Casimir inequalities for a spin-1 Heisenberg strip with three sites, two triangles and two squares per cell

Each cell n ∈ ℤ has spins aₙ, bₙ and cₙ of length 1 (ħ = 1), and

H = Σₙ [aₙ·bₙ + aₙ·aₙ₊₁ + bₙ·bₙ₊₁ + aₙ·bₙ₊₁ + bₙ·cₙ₊₁ + cₙ·aₙ₊₂ + cₙ·cₙ₊₁].

Bound the ground-state energy per cell, e, in exact rationals by adding angular momenta.

Bounds are rounded outwards (lower ones down, upper ones up), but a fraction's decimal after ≈ is rounded to the nearest. The gap and percentages come from the printed bounds, and the one after “at most” is rounded up.

Averaged over n, let x = ⟨aₙ·bₙ⟩, y = ⟨aₙ·aₙ₊₁ + bₙ·bₙ₊₁⟩/2, z = ⟨aₙ·bₙ₊₁⟩, u = ⟨bₙ·cₙ₊₁ + cₙ·aₙ₊₂⟩/2 and v = ⟨cₙ·cₙ₊₁⟩, so that e = x + 2y + z + 2u + v. A block here is two groups of spins, with one coupling inside each and one between them. The pairs in a group of total length A add up to [A(A + 1) − Σs(s + 1)]/2, and groups of lengths A ≥ B have a scalar product in [−B(A + 1), AB]. A block's lowest level, averaged over its images under the lattice's symmetries, is a linear inequality on the means, and a linear program combines these.

Single bonds give x ≥ −2, y ≥ −2, z ≥ −2, u ≥ −2 and v ≥ −2, so e ≥ −2 − 4 − 2 − 4 − 2 = −14.

Blocks of three spins:
- With b₁ + b₂ of length 0, 1 or 2, a₁·(b₁ + b₂) + 2 b₁·b₂ is at least 0 − 4 = −4, −2 − 2 = −4 or −3 + 2 = −1, so x + 2y + z ≥ −4 (the last optimum had −8).
- c₂·(b₁ + a₄) ≥ −1×(2 + 1), so u ≥ −3/2 (was −2).
- c₂·(b₁ + c₁) ≥ −1×(2 + 1), so u + v ≥ −3 (was −4).
Then e = (x + 2y + z) + u + (u + v) ≥ −4 − 3/2 − 3 = −17/2 = −8.5. An optimal point is x = −1, y = −1, z = −1, u = −3/2, v = −3/2.

Blocks of four spins:
- With a₁ + b₂ of length 0, 1 or 2, 2 (a₁ + b₂)·(b₁ + a₂) + 3 a₁·b₂ is at least 0 − 6 = −6, −6 − 3 = −9 or −12 + 3 = −9, so 4x + 4y + 3z ≥ −9 (was −11).
- With a₂ + b₂ of length 0, 1 or 2, 2 (a₁ + b₃)·(a₂ + b₂) + 3 a₂·b₂ is at least 0 − 6 = −6, −6 − 3 = −9 or −12 + 3 = −9, so 3x + 4y + 4z ≥ −9 (was −11).
- b₂·(b₁ + b₃ + c₃) ≥ −1×(3 + 1), so 2y + u ≥ −4.
- c₂·(b₁ + c₁ + c₃) ≥ −1×(3 + 1), so u + 2v ≥ −4 (was −9/2).
- c₂·(b₁ + c₁ + a₄) ≥ −1×(3 + 1), so 2u + v ≥ −4 (was −9/2).
Then e = (1/7)(4x + 4y + 3z) + (1/7)(3x + 4y + 4z) + (3/7)(2y + u) + (1/7)(u + 2v) + (5/7)(2u + v) ≥ −9/7 − 9/7 − 12/7 − 4/7 − 20/7 = −54/7 ≈ −7.7143. An optimal point is x = −11/21, y = −4/3, z = −11/21, u = −4/3, v = −4/3.

Blocks of five spins:
- c₂·(b₁ + c₁ + c₃ + a₄) ≥ −1×(4 + 1), so u + v ≥ −5/2 (was −8/3).
Then e = (1/7)(4x + 4y + 3z) + (1/7)(3x + 4y + 4z) + (3/7)(2y + u) + (3/7)(u + v) + (4/7)(2u + v) ≥ −9/7 − 9/7 − 12/7 − 15/14 − 16/7 = −107/14 ≈ −7.6429. An optimal point is x = −4/7, y = −5/4, z = −4/7, u = −3/2, v = −1. Such blocks of six gain nothing in x, y, z, u and v alone.

Bring in the uncoupled p = ⟨bₙ·aₙ₊₁⟩, q = ⟨aₙ·aₙ₊₂ + bₙ·bₙ₊₂⟩/2 and r = ⟨aₙ·bₙ₊₂⟩, which must cancel in the end:
- With a₁ + b₁ + a₂ + b₃ of length 0, 1, 2, 3 or 4, 3 b₂·(a₁ + b₁ + a₂ + b₃) + a₁·b₁ + a₁·a₂ + a₁·b₃ + b₁·a₂ + b₁·b₃ + a₂·b₃ is at least −4, −9, −10, −10 or −9, so 4x + 7y + 4z + p + q + r ≥ −10.
- With a₁ + b₁ of length 0, 1 or 2, −2 b₃·(a₁ + b₁) + a₁·b₁ is at least 0 − 2 = −2, −2 − 1 = −3 or −4 + 1 = −3, so x − 2q − 2r ≥ −3.
- With a₁ + b₂ of length 0, 1 or 2, −2 a₃·(a₁ + b₂) + a₁·b₂ is at least 0 − 2 = −2, −2 − 1 = −3 or −4 + 1 = −3, so z − 2p − 2q ≥ −3.
- b₁·a₂ ≤ 1×1, so p ≤ 1.
- a₁·b₃ ≤ 1×1, so r ≤ 1.
Then e = (4/17)(4x + 7y + 4z + p + q + r) + (1/17)(x − 2q − 2r) + (3/17)(2y + u) + (1/17)(z − 2p − 2q) + (3/17)(u + v) + (14/17)(2u + v) − (2/17)p − (2/17)r ≥ −40/17 − 3/17 − 12/17 − 3/17 − 15/34 − 56/17 − 2/17 − 2/17 = −251/34 ≈ −7.3824. An optimal point is x = −15/34, y = −5/4, z = −15/34, u = −3/2, v = −1, p = 1, q = 19/68, r = 1.

All two-group blocks of up to six among nine consecutive spins (ordered a₁, b₁, c₁, a₂, …), with 16 unknowns, give e ≥ −6.8624 from 16 inequalities, a separate certificate that is not printed. The uncoupled p, q and r were picked with hindsight, by trying subsets of the means in this program's certificate.

From above, take products of blocks in which two groups at full length are coupled to their least total spin. The projection theorem gives the moments, and a bond between blocks has their product. Periods of 1, 2 and 3 cells were searched.
- Single spins, repeated every two cells: point a₁, b₂, c₂ up and b₁, c₁, a₂ down. Then x = −1, y = −1, z = 1, u = −1 and v = −1, so e ≤ −5.
- Pairs: nothing lower was found.
- Up to four spins, repeated every two cells: couple b₁ + a₂ + c₃ (spin 3) with b₂ to total spin 2, pointing down, so that, for example, ⟨b₁·b₂⟩ = −4/3, ⟨bᶻ₁⟩ = −8/9 and ⟨bᶻ₂⟩ = 2/3; point a₁, c₂ up. Then x = (−8/9 − 4/3)/2 = −10/9, y = (−2×8/9 − 4/3 − 16/27)/4 = −25/27, z = (2/3 + 64/81)/2 = 59/81, u = (−3×8/9 − 4/3)/4 = −1 and v = −8/9, so e ≤ −415/81 ≈ −5.1235.

Numerically, weighted clusters of 8 spins certify e ≥ −7.497 (0.1 s for the best cluster tried), and a matrix-product state of bond dimension 32 certifies e ≤ −6.226 (3 s). The gap between the rational bounds −6.8624 (from all two-group blocks) and −415/81 is 1.74, about 28% of |e| ≈ 6.226. By the numerical bounds, the rational lower bound's own error is at most 37% of that gap.

The matrix-product state has x = −0.8925, y = −1.1872, z = 0.5592, u = −1.1962, v = −1.1267, p = 0.8450, q = 0.7364 and r = −0.3719 (uncertified). Its excess over −251/34, which includes its own error, is the sum of each inequality's slack times its multiplier:

inequality | slack | multiplier | product
4x + 7y + 4z + p + q + r ≥ −10 | 1.5659 | 4/17 | 0.3684
x − 2q − 2r ≥ −3 | 1.3785 | 1/17 | 0.0811
2y + u ≥ −4 | 0.4294 | 3/17 | 0.0758
z − 2p − 2q ≥ −3 | 0.3964 | 1/17 | 0.0233
u + v ≥ −5/2 | 0.1771 | 3/17 | 0.0313
2u + v ≥ −4 | 0.4809 | 14/17 | 0.3960
p ≤ 1 | 0.1550 | 2/17 | 0.0182
r ≤ 1 | 1.3719 | 2/17 | 0.1614

These products, from the rounded means, add up to 1.1555.

With coupling J on the v bonds, e = x + 2y + z + 2u + Jv. Keep to coupled pairs. Other blocks then matter too:
- a₂·(a₁ + a₃) ≥ −1×(2 + 1), so y ≥ −3/2.

J | optimal x, y, z, u, v | e ≥
0 to 11/7 | −4/7, −5/4, −4/7, −3/2, −1 | −93/14 − J
11/7 to 4 | −3/7, −3/2, −3/7, −1, −3/2 | −41/7 − (3/2)J